Classical Heisenberg spins on the maple-leaf lattice, with J₁, J₁′, J₁″ and J₂

The infinite maple-leaf lattice consists of the integer points (x, y) with x + 3y not divisible by 7, with metric R² = x² + xy + y². Each site has a classical unit vector S in three dimensions, and H = Σ J Sᵢ·Sⱼ, counting each pair once, with couplings labelled by symmetry class.

class | R² | example | pairs per site
1 | 1 | (1,0) to (2,0) | 1
1′ | 1 | (1,0) to (0,1) | 1
1″ | 1 | (0,1) to (1,1) | 1/2
2 | 3 | (−1,0) to (0,1) | 1

Bound the ground-state energy per site, E₀, for (J₁, J₁′, J₁″, J₂) = (8, −2, 5, 2), (−8, −7, 4, −5), (4, 1, 4, −1) and (−3, −2, 3, 2).

Decimal bounds are rounded outwards (lower ones down, upper ones up). Gaps come from the printed bounds.

The Luttinger–Tisza method relaxes |S| = 1 on every site to ⟨|S|²⟩ = 1 on average. The energy is then a quadratic form in Fourier modes, so E₀ ≥ min λ(k), where λ is the lowest eigenvalue of Λ = ½ Σ J e^(ik·r), summed over the separations r from one sublattice to another. Here k·r = ux + vy, and the sublattices are those of (0,1), (0,2), (2,0), (2,1), (1,0) and (1,1). The nonzero upper entries are
Λ₁₂ = Λ₅₆ = (1/2)J₁ e^(iv) + (1/2)J₂ e^(i(−u−v))
Λ₁₃ = Λ₄₆ = (1/2)J₁′ e^(−iu)
Λ₁₄ = Λ₃₆ = (1/2)J₁ e^(i(−u+v)) + (1/2)J₂ e^(i(u−2v))
Λ₁₅ = Λ₂₆ = (1/2)J₁′ e^(i(u−v))
Λ₁₆ = (1/2)J₁″ e^(iu)
Λ₂₃ = Λ₄₅ = (1/2)J₁′ e^(iv)
Λ₂₄ = Λ₃₅ = (1/2)J₁ e^(−iu) + (1/2)J₂ e^(i(2u−v))
Λ₂₅ = (1/2)J₁″ e^(i(−u+v))
Λ₃₄ = (1/2)J₁″ e^(iv)

Symmetric points of the zone, with some exact eigenvalues, are:
k₁ = (0°, 0°): (J₁′ − J₁ − J₁″ − J₂)/2 (×2), (J₁″ − J₁ − J₁′ − J₂)/2 (×2), (2J₁ − 2J₁′ − J₁″ + 2J₂)/2, (2J₁ + 2J₁′ + J₁″ + 2J₂)/2
k₂ = (51.4°, −25.7°)
k₃ = (85.7°, 17.1°)

For (8, −2, 5, 2), in terms of each class's mean C = ⟨Sᵢ·Sⱼ⟩, the energy per site is E = 8C₁ − 2C₁′ + (5/2)C₁″ + 2C₂ ≥ −29/2. A squared sum of the spins a, b, c, … of a cluster is never negative, and averaging it over the cluster's symmetry images constrains these means. Brackets give the classes of its pairs. Elaborate squares can do better than simple ones, but are listed only where they match the best bound from λ.
On the equilateral triangle a (1,0), b (2,0), c (1,1) [all pairs in class 1], ⟨|a + b + c|²⟩ = 3 + 6C₁, so L₁ = 1 + 2C₁ ≥ 0.
On the equilateral triangle a (1,−1), b (−1,0), c (0,1) [all pairs in class 2], ⟨|a + b + c|²⟩ = 3 + 6C₂, so L₂ = 1 + 2C₂ ≥ 0.
On (1,0), (−1,1), (0,1) [ac, bc in class 1′; ab in 2], L₃ = ⟨|a + b − c|²⟩ = 3 − 4C₁′ + 2C₂ ≥ 0. So E + 17/2 = 4L₁ + (1/2)L₂ + (1/2)L₃ + (5/2)(1 + C₁″) ≥ 0.
In floating point, λ = −17/2, −6.5364, −5.9051 at the symmetric points. The least found is −17/2, at k₁.
Coplanar spins at azimuth k·r + φ on the site at r (one φ for each sublattice), with k = (0°, 0°), φ = (0°, 120°, 60°, −120°, −60°, 180°), all at polar angle 90° (as whenever none is given), have C = (−1/2, 1/2, −1, −1/2) and E = −17/2. So E₀ = −17/2. Relative to the size of the upper bound, the gaps were 71% (bonds) and 0 (squares). The lower bound used only ⟨|S|²⟩ = 1, so it holds for every mode. The uniform mode has eigenvalue 21/2, so at magnetization M, E ≥ −17/2 + 19M², and a field h ≥ 38, which adds −hM, saturates the spins.

For (−8, −7, 4, −5), E = −8C₁ − 7C₁′ + 2C₁″ − 5C₂ ≥ −22.
On (1,0), (0,1), (1,1) [ac in 1; ab in 1′; bc in 1″], ⟨|b + c − 2a|²⟩ = 6 − 4C₁ − 4C₁′ + 2C₁″, so L₄ = 3 − 2C₁ − 2C₁′ + C₁″ ≥ 0. So E + 18 = 2L₄ + 4(1 − C₁) + 3(1 − C₁′) + 5(1 − C₂) ≥ 0.
Here λ = −18, −11.0717, −9.1854 at the symmetric points. The least found is −18, at k₁.
Collinear spins with k = (0°, 0°), φ = (0°, 0°, 0°, 0°, 0°, 0°) have C = (1, 1, 1, 1) and E = −18. So E₀ = −18. The gaps were 22% (bonds) and 0 (squares).

For (4, 1, 4, −1), E = 4C₁ + C₁′ + 2C₁″ − C₂ ≥ −8.
On the sites of L₄, L₅ = ⟨|a + b + c|²⟩ = 3 + 2C₁ + 2C₁′ + 2C₁″ ≥ 0. So E + 5 = (3/2)L₁ + (1/2)L₅ + (1 + C₁″) + (1 − C₂) ≥ 0.
Here λ = −3, −4, −4.7321 at the symmetric points. The least found is −4.7321, at k₃. A grid of N steps along each reciprocal period misses at most B(2π/N)²/8, where B sums bounds on Λ's second derivatives in those phases. With B = 102/49, the grids N = 8, 64, 8192 (refined only where needed, in interval arithmetic) have the least λ = −4.67149, −4.73109, −4.73205, and so prove E₀ ≥ −4.832, −4.7336, −4.7321.
Coplanar spins with k = (85.7°, 17.1°), φ = (0°, 102.9°, 175.7°, −51.4°, 21.4°, 124.3°) have C = (−1/2, 0.0006, −0.8663, 1.0000) and E ≤ −4.7320. So −4.7321 ≤ E₀ ≤ −4.7320. The gaps were 69% (bonds), 5.7% (squares) and 0.0021% (Luttinger–Tisza, all from the grid and rounding).

For (−3, −2, 3, 2), E = −3C₁ − 2C₁′ + (3/2)C₁″ + 2C₂ ≥ −17/2.
On the sites of L₄, L₆ = ⟨|b + c − a|²⟩ = 3 − 2C₁ − 2C₁′ + 2C₁″ ≥ 0. So E + 5 = (7/8)L₂ + (1/8)L₃ + (3/4)L₆ + (3/2)(1 − C₁) ≥ 0.
Here λ = −2, −4.3086, −4.3601 at the symmetric points. The least found is −4.4089, at k = (74.2°, 10.8°). With B = 134/49, the grids N = 8, 64, 8192 have the least λ = −4.4042, −4.4087, −4.408898, and so prove E₀ ≥ −4.62, −4.4120, −4.4089, in 0.2 s. The eigenvector there would need |S|² = (1.16, 0.50, 1.34, 1.34, 0.50, 1.16) on the sublattices.
Coplanar spins with k = (83.9°, 4.8°), φ = (0°, −34.7°, 140.4°, 49.2°, −135.6°, −170.4°) have C = (0.9111, 0.0344, −0.2921, −0.4982) and E ≤ −4.2366. Noncoplanar spins, optimized in the 36-site cell with periods (5,−4), (3,6) (directions not listed), have C = (0.88440, 0.18948, −0.24848, −0.46740) and E ≤ −4.3396. So −4.4089 ≤ E₀ ≤ −4.3396. The gaps were 96% (bonds), 15% (squares) and 1.6% (Luttinger–Tisza).